Magnetization curves of an Ising model on the stacked kagome lattice, with J₁, J₁′ and J₂

The infinite stacked kagome lattice consists of the integer points (x, y, z) with x and y not both even, with metric R² = x² + xy + y² + z². Each site has a spin σ = ±1, and H = Σ J σᵢσⱼ, counting each pair once, with couplings labelled by symmetry class.

class | R² | example | pairs per site
1 | 1 | (1,0,0) to (0,1,0), Δz = 0 | 2
1′ | 1 | (1,0,0) to (1,0,1), Δz = ±1 | 1
2 | 2 | (0,1,0) to (1,0,1) | 4

Bound the least energy per site E₀ at each magnetization M from 0 to 1, for (J₁, J₁′, J₂) = (6, −2, 3), (4, 2, 1) and (6, 4, 1).

With spatial averages M = ⟨σ⟩ and C = ⟨σᵢσⱼ⟩, the energy per site is E = 2J₁C₁ + J₁′C₁′ + 4J₂C₂. An inequality that holds in every state of a small cluster can be averaged over all the cluster's symmetry images. That makes it a linear constraint on these moments in any configuration, periodic or not. Below, a, b, c, … are the values on a cluster's sites, in order, and brackets give the classes of their pairs. Coexisting domains of two structures attain the chord between their points (M, E). Kanamori's method proves a chord to be E₀ by writing E minus the chord as a sum of nonnegative terms.

For (6, −2, 3), E = 12C₁ − 2C₁′ + 12C₂. A search of periodic cells suggests these structures, with moments (M, C₁, C₁′, C₂):
I: σ = +1 only where x ≡ 0 mod 2 (3-site cell); (−1/3, −1/3, 1, −1/3); E = −10
II: σ = −1 only where x + y ≡ 0 mod 2 (3-site cell); (1/3, −1/3, 1, −1/3); E = −10
III: σ = +1 everywhere; (1, 1, 1, 1); E = 22

On the triangle a (1,0,0), b (0,1,0), c (1,1,1) [ab in class 1; ac, bc in 2], ⟨(a+b+c)²⟩ = 3 + 2C₁ + 4C₂ ≥ 1, as the sum is odd, so L₁ = 1 + C₁ + 2C₂ ≥ 0.
On the equilateral triangle a (1,0,0), b (0,1,0), c (1,1,0) [all pairs in class 1], (a+b+c)² ≥ 1 gives L₂ = 1 + 3C₁ ≥ 0.
Chord I–II is exact, as E + 10 = 6L₁ + 2L₂ + 2(1 − C₁′) ≥ 0.
On (0,1,0), (1,0,1) [in class 2], L₃ = ⟨(1−a)(1−b)⟩ = 1 − 2M + C₂ ≥ 0.
On (1,0,0), (0,1,0) [in class 1], L₄ = ⟨(1−a)(1−b)⟩ = 1 − 2M + C₁ ≥ 0.
Chord II–III is exact, as E − (48M − 26) = 12L₃ + 12L₄ + 2(1 − C₁′) ≥ 0.

So in a field, with energy E − hM, M = 1/3 for 0 < h < 48 and M = 1 for h > 48. A linear program at fixed M also bounds E₀, starting from the range that the one-site moment leaves each term alone (Fréchet's inequalities). At the M of II these already give E₀ ≥ −10, which it attains. The L add nothing there.

For (4, 2, 1), E = 8C₁ + 2C₁′ + 4C₂. The candidates are:
IV: σ = −1 only where x + z ≡ 0 mod 2 (6-site cell); (0, −1/3, −1, 1/3); E = −10/3
II: M = 1/3, E = −2
V: σ = −1 only at (0,1,0), with periods (2,0,0), (0,2,0), (0,0,2) (6-site cell); (2/3, 1/3, 1/3, 1/3); E = 14/3
III: M = 1, E = 14

On a (1,0,0), b (0,1,0), c (1,1,0), d (1,0,1), e (0,1,1), f (1,1,1) [ab, ac, bc, de, df, ef in 1; ad, be, cf in 1′; ae, af, bd, bf, cd, ce in 2], ⟨(a+b+c+d+e+f−1)²⟩ = 7 − 12M + 12C₁ + 6C₁′ + 12C₂ ≥ 1, so L₅ = 1 − 2M + 2C₁ + C₁′ + 2C₂ ≥ 0.
Chord IV–II is exact, as E − (4M − 10/3) = (4/3)L₂ + 2L₅ ≥ 0.
On the sites of L₅, ⟨(a+b+c+d+e+f−3)²⟩ = 15 − 36M + 12C₁ + 6C₁′ + 12C₂ ≥ 1, so L₆ = 7 − 18M + 6C₁ + 3C₁′ + 6C₂ ≥ 0.
Chord II–V is exact, as E − (20M − 26/3) = 4L₄ + (2/3)L₆ ≥ 0.
On (1,0,0), (1,0,1) [in class 1′], L₇ = ⟨(1−a)(1−b)⟩ = 1 − 2M + C₁′ ≥ 0.
Chord V–III is exact, as E − (28M − 14) = 4L₃ + 8L₄ + 2L₇ ≥ 0.
So M = 0 for 0 < h < 4, M = 1/3 for 4 < h < 20, M = 2/3 for 20 < h < 28 and M = 1 for h > 28.

For (6, 4, 1), E = 12C₁ + 4C₁′ + 4C₂. The candidates are:
IV: M = 0, E = −20/3
VI: σ = −1 only at (1,0,0), (1,1,1), with periods (2,0,0), (0,2,0), (0,0,2) (6-site cell); (1/3, −1/3, −1/3, 1/3); E = −4
V: M = 2/3, E = 20/3
III: M = 1, E = 20

Chord IV–VI is exact, as E − (8M − 20/3) = (8/3)L₂ + 2L₅ + 2L₇ ≥ 0.
Chord VI–V is exact, as E − (32M − 44/3) = 8L₄ + (2/3)L₆ + 2L₇ ≥ 0.
Chord V–III is exact, as E − (40M − 20) = 4L₃ + 12L₄ + 4L₇ ≥ 0.
So M = 0 for 0 < h < 8, M = 1/3 for 8 < h < 32, M = 2/3 for 32 < h < 40 and M = 1 for h > 40. At M = 0 the linear program's bound, with Fréchet's inequalities always kept, drops from −20/3 to −12 without L₂ and −28/3 without L₅. No other single L matters there.

The searches whose results were kept took 0.01 s, with candidate clusters and inequalities already listed.